Magnetization steps of spins 1/2 and 3/2 on a rectified pentagonal prism

Sites 1, 3, 5, 6, 8, 9, 10, 12, 13, 15 have spin s = 1/2; sites 2, 4, 7, 11, 14 have spin s = 3/2. H = Σ J Sᵢ·Sⱼ over 30 bonds:
J = 2 on 1–3, 1–15, 3–12, 5–6, 5–10, 6–8, 8–9, 9–10, 12–13, 13–15
J = 1 on the path 1–2–…–5, 1–7, 2–5, 2–6, 4–10, 4–12, 6–7, 7–8, 7–15, 8–14, 9–11, 9–14, 10–11, 11–12, 11–13, 13–14, 14–15
Bound the lowest energy E(S) of each total spin. With M the total Sᶻ, which M are provably the ground state's in H − hM?

Bounds on E(S) are rounded outwards (lower ones down, upper ones up), and the largest ε is rounded up. Gaps, steps and percentages come from the printed numbers.

The polarized state has E(25/2) = 20×0.75 + 10×0.5 = 20. A magnon Σ uᵢS⁻ᵢ lowers this by ε if εuᵢ = Σⱼ J sⱼ(uᵢ − uⱼ). Here Σⱼ J sⱼ is 5 on {1,3,5,6,8,9,10,12,13,15} and 2 on {2,4,7,11,14}, which leads to ε(ε − 3)(ε − 5)(ε² − 11ε + 29)²(ε⁴ − 15ε³ + (145/2)ε² − (245/2)ε + 245/4)² = 0. The largest ε is the top root of ε⁴ − 15ε³ + (145/2)ε² − (245/2)ε + 245/4, just under 6.739 (2-fold). With each spin split into 2s spins 1/2, magnons are bosons whose hard cores and SᶻSᶻ repulsion (J > 0) only raise the energy, so E(25/2 − k) ≥ 20 − 6.739k, and ε is the saturation field.

For S = 17/2, split H − 5M into solvable pieces and their symmetry images, whose minima add up to a lower bound. S(A) sums the spins on the sites A, and a ⊗ b → c gives the sizes of two spins and of their sum. M′ is a piece's own M:
  0.5 S₁·S(3,15) is least at 1/2 ⊗ 1 → 1/2: 0.5×(−1) = −0.5 [10 images]
  0.5 S(1,2,3)² − 2.5M′ is least at spin 3/2: 0.5×3.75 − 2.5×(3/2) = −1.875 [10 images]
Bonds in several pieces get their full J: 1 + 2×0.5 = 2 on 1–3 (and bonds equivalent by symmetry). The pieces' fields total 2×2.5 = 5 on every site. Subtract the squares' s(s+1) terms, 26.25. The sum is −10×0.5 − 10×1.875 − 26.25 = −50, so at M = S, E(S) ≥ −50 + 5S.

A moment bound minimizes ⟨H⟩ requiring only ⟨O†O⟩ ≥ 0 for spin polynomials O of a given degree (at degree 3, scalars and vectors on connected sites), and that S² acts as S(S+1) in the moments used. From degree 2 it also uses two facts about a sector's lowest state: ⟨[H, Sᵢ·Sⱼ×Sₖ]⟩ = 0, and ⟨[O, [H, O]]⟩ ≥ 0 for O = Σ c Sᵢ·Sⱼ. At S = 17/2 the sizes are 10 (<0.1 s), 282 (0.6 s) and 1484 (4 s) moments. Certified bounds on E(S), with the pieces retuned for each S:
S | multiplets | magnons ≥ | pieces ≥ | degree 1 ≥ | degree 2 ≥ | degree 3 ≥ | trial ≤
23/2 | 14 | 13.261 | 13.000 | −2.361 | 12.925 | 13.260 | 13.262
21/2 | 95 | 6.522 | 6.000 | −7.693 | 6.113 | 6.592 | 6.638
19/2 | 420 | −0.217 | −1.000 | −12.290 | −0.186 | 0.374 | 0.669
17/2 | 1370 | −6.956 | −7.500 | −16.151 | −5.418 | −5.139 | −4.985
15/2 | 3528 | −13.695 | −12.500 | −19.274 | −9.394 | −9.019 | −8.745
13/2 | 7462 | −20.434 | −15.500 | −21.655 | −12.470 | −12.059 | −11.786
11/2 | 13,260 | −27.173 | −18.500 | −23.293 | −14.465 | −13.910 | −13.466
9/2 | 20,015 | −33.912 | −21.500 | −24.186 | −15.640 | −15.058 | −14.599
7/2 | 25,670 | −40.651 | −24.500 | −24.376 | −16.271 | −15.763 | −15.362
5/2 | 27,569 | −47.390 | −25.000 | −24.376 | −16.508 | −16.160 | −16.007
3/2 | 23,656 | −54.129 | −25.000 | −24.376 | −16.465 | −16.098 | −15.739
1/2 | 13,740 | −60.868 | −25.000 | −24.376 | −16.415 | −16.026 | −15.717

Relative to the spectrum's width, about 20 + 16.007 = 36.007, the worst gaps to the trial energies are 125% for magnons (at S = 1/2), 26% for pieces (at S = 1/2), 43% for degree 1 (at S = 23/2), 2.9% for degree 2 (at S = 9/2) and 1.3% for degree 3 (at S = 9/2).

M = S is lowest wherever its trial energy − hS is below the lower bound − hS′ of every other spin S′. That proves these steps below saturation:
  M = 5/2 between h = −16.007 + 16.098 = 0.091 and −15.763 + 16.007 = 0.244
  M = 13/2 between h = −11.786 + 13.91 = 2.124 and −9.019 + 11.786 = 2.767
  M = 15/2 between h = −8.745 + 12.059 = 3.314 and −5.139 + 8.745 = 3.606
  M = 17/2 between h = −4.985 + 9.019 = 4.034 and 0.374 + 4.985 = 5.359
  M = 19/2 between h = 0.669 + 5.139 = 5.808 and 6.592 − 0.669 = 5.923
  M = 21/2 between h = 6.638 − 0.374 = 6.264 and 13.261 − 6.638 = 6.623
  M = 23/2 between h = 13.262 − 6.592 = 6.67 and 20 − 13.262 = 6.738
The widest of these, at 17/25 of the full M, spans 20% of the saturation field. The table leaves M = 1/2, 3/2, 7/2, 9/2 and 11/2 undecided.